Beyond T2 with three-electron density matrices: phosphaethyne (HCP) with P–C–H at 120°, (6e, 5o)

The model geometry is linear, with these bond lengths in Å: C–P 1.54; C–H 1.08. From there the angle P–C–H is set to 120°. H is the Coulomb Hamiltonian of 6 electrons in the 5 natural orbitals of a ¹A′ CASSCF/def2-SVP solution, with 8 inner orbitals (7 a′, 1 a″) kept full. This finite model is defined by its integrals in double precision, and its lower bounds say nothing about the continuum.

Orbitals (Cs labels; main atomic weights):
1 (a′): on P; P 3s 52%, P 3p 35%
2 (a″): π(C–P); P 3p 52%, C 2p 47%
3 (a′): in-plane π(C–P); C 2p 46%, P 3p 40%
4 (a′): in-plane π*(C–P); P 3p 56%, C 2p 36%
5 (a″): π*(C–P); C 2p 52%, P 3p 48%

The determinant Φ with occupations |22200⟩ lies at −378.9398 hartree. E is H's lowest singlet eigenvalue, in millihartree (mEh) from there, and −E will be called the correlation energy. How much of the gap that the two-electron conditions leave do the four three-electron conditions close, and which of them matter?

Energy bounds are rounded outwards (lower ones down, upper ones up). The gaps and percentages that follow come from the printed numbers, and are rounded up where marked ≤.

⟨H⟩ is linear in the one- and two-electron density matrices (the moments), so its minimum under conditions that every state obeys is a lower bound, here certified in interval arithmetic. The minimizing moments are called the optimum. With annihilators a, occupations n = a†a and their total N, ⟨B†B⟩ ≥ 0 for any linear combination B of monomials aa (D), a†a† (Q) or a†a (G). For aaa (T1) or a†aa (T2), the three-electron terms cancel in ⟨B†B + BB†⟩ ≥ 0. The moments are spin-invariant, and obey the sum rules ⟨X(N − 6)⟩ = ⟨XS_z⟩ = 0 for X = 1 or a†a.

Full CI (28 ¹A′ functions) gives a state Ψ with the leading weights |22200⟩ 0.893, |22020⟩ 0.042, |21111⟩ 0.031, |20202⟩ 0.024, |20022⟩ 0.0044, |02220⟩ 0.0019. Ψ proves E ≤ −84.8374 and is numerically exact, so a lower bound's gap to that is its own slack. With two-electron moments alone:
conditions | E ≥ | gap | gap over −E | seconds
DQG | −89.87 | 5.0326 | 5.9% | 0.04
DQG+T1 | −87.43 | 2.5926 | 3.1% | 0.06
DQG+T1+T2 | −85.627 | 0.7896 | 0.93% | 0.2

T1 and T2 each ask only that a sum of two squares be positive. With three-electron moments as further unknowns, each square can be held positive alone: ⟨B†B⟩ ≥ 0 for B of type aaa (D3) and a†a†a† (Q3), which add up to T1, and a†aa (E3) and a†a†a (F3), which add up to T2. The sum rules, now also with X = a†a†aa, tie the 20 electron triples to the 15 pairs. The unknowns grow from 106 to 557, and the new conditions are matrices of these sizes, by spatial symmetry.
operators | a′ | a″
D3, Q3, spin 1/2 | 20 | 20
D3, Q3, spin 3/2 | 4 | 6
E3, F3, spin 1/2 | 63 | 62
E3, F3, spin 3/2 | 24 | 26

Each line below adds some of them to DQG+T1+T2. An eigenvalue is the least value of a condition's mean square over B with coefficients of norm 1, and the last column has those below −10⁻⁵ of the conditions left out, at the optimum found. That optimum is uncertified. Its three-electron moments do not enter ⟨H⟩ and need not be unique, so one violated inequality can sometimes be mended at no cost, even where the whole condition cannot.
added | E ≥ | gap over −E | share of the DQG+T1+T2 gap closed | seconds | eigenvalues
D3 and Q3 | −85.532 | 0.82% | 12% | 0.5 | E3 −0.0050, F3 −0.0055
E3 | −84.8566 | 0.023% | 98% | 0.7 | Q3 −0.00023, F3 −0.00039
F3 | −84.8375 | ≤ 0.00012% | 99.99% | 0.6 | –
E3 and F3 | −84.8375 | ≤ 0.00012% | 99.99% | 0.6 | –
all four | −84.8375 | ≤ 0.00012% | 99.99% | 0.6 | –

With D3 and Q3, the optimum violates F3, for example on orbitals 2 [π(C–P)], 3 [in-plane π(C–P)], 4 [in-plane π*(C–P)] and 5 [π*(C–P)]. Take B₁ = a†₄↑a†₅↓a₂↓, B₂ = a†₄↑a†₅↑a₂↑ and B₃ = a†₃↓a†₄↑a₄↓.
rounded mean of | Ψ | optimum
B₁†B₁ = n₂↓(1−n₄↑)(1−n₅↓) = n₂↓ − n₂↓n₄↑ − n₂↓n₅↓ + n₂↓n₄↑n₅↓ | 0.9031 | 0.9004
B₂†B₂ = n₂↑(1−n₄↑)(1−n₅↑) | 0.8950 | 0.8921
B₃†B₃ = (1−n₃↓)(1−n₄↑)n₄↓ | 0.0123 | 0.0128
B₁†B₂ = −(1−n₄↑)a†₂↓a†₅↑a₅↓a₂↑ | 0.0046 | 0.0043
B₁†B₃ = (1−n₄↑)a†₂↓a†₃↓a₅↓a₄↓ | 0.0427 | 0.0469
B₂†B₃ = (1−n₄↑)a†₂↑a†₃↓a₅↑a₄↓ | 0.0953 | 0.0991
For B = B₁ + 2B₂ − 17B₃, the last column gives ⟨B†B⟩ = 0.9004 + 4×0.8921 + 289×0.0128 + 4×0.0043 − 34×0.0469 − 68×0.0991 = −0.1482, against 0.1240 in Ψ. T2 lets this pass, because the optimum's ⟨BB†⟩ is about 3.4, which makes up for it. Imposing this 3×3 block alone gives E ≥ −85.461, closing 10% of the gap of that rung.

With E3, the optimum violates F3, for example on orbitals 1 [on P], 3 [in-plane π(C–P)] and 4 [in-plane π*(C–P)]. Take B₁ = a†₁↑a†₄↑a₃↓ and B₂ = a†₁↑a†₃↑a₃↓.
rounded mean of | Ψ | optimum
B₁†B₁ = (1−n₁↑)n₃↓(1−n₄↑) = n₃↓ − n₁↑n₃↓ − n₃↓n₄↑ + n₁↑n₃↓n₄↑ | 0.001585 | 0.001588
B₂†B₂ = (1−n₁↑)(1−n₃↑)n₃↓ | 0.000031 | 0.000005
B₁†B₂ = −(1−n₁↑)n₃↓a†₃↑a₄↑ | −0.000220 | −0.000211
In the last column the cross term's size exceeds the Cauchy–Schwarz limit √(0.001588×0.000005) = 0.000089. For B = B₁ + 5B₂, ⟨B†B⟩ = 0.001588 + 25×0.000005 − 10×0.000211 = −0.000397, against 0.000160 in Ψ. T2 lets this pass, because the optimum's ⟨BB†⟩ is about 0.41, which makes up for it. Imposing this 2×2 block alone gives E ≥ −84.8563, closing 1.6% of the gap of that rung.

The optima can be compared with Ψ. In this selection, n with no arrow counts both spins, and S is an orbital's spin.
rounded mean of | Ψ | all four | DQG+T1+T2 | DQG
n₁ | 1.992 | 1.992 | 1.992 | 1.988
n₂ | 1.911 | 1.911 | 1.907 | 1.900
n₃ | 1.873 | 1.873 | 1.873 | 1.863
n₄ | 0.129 | 0.129 | 0.130 | 0.144
n₅ | 0.095 | 0.095 | 0.099 | 0.106
a†₄↑a†₄↓a₃↓a₃↑ | −0.204 | −0.204 | −0.203 | −0.214
a†₅↑a†₅↓a₂↓a₂↑ | −0.160 | −0.160 | −0.164 | −0.170
a†₄↑a†₄↓a₁↓a₁↑ | −0.042 | −0.042 | −0.042 | −0.051
S₂·S₃ | −0.017 | −0.017 | −0.018 | −0.021
S₄·S₅ | −0.017 | −0.017 | −0.018 | −0.018

So −84.8375 ≤ E ≤ −84.8374. The three-electron conditions close the gap to 0.0001 mEh, for 3.0 times the run time.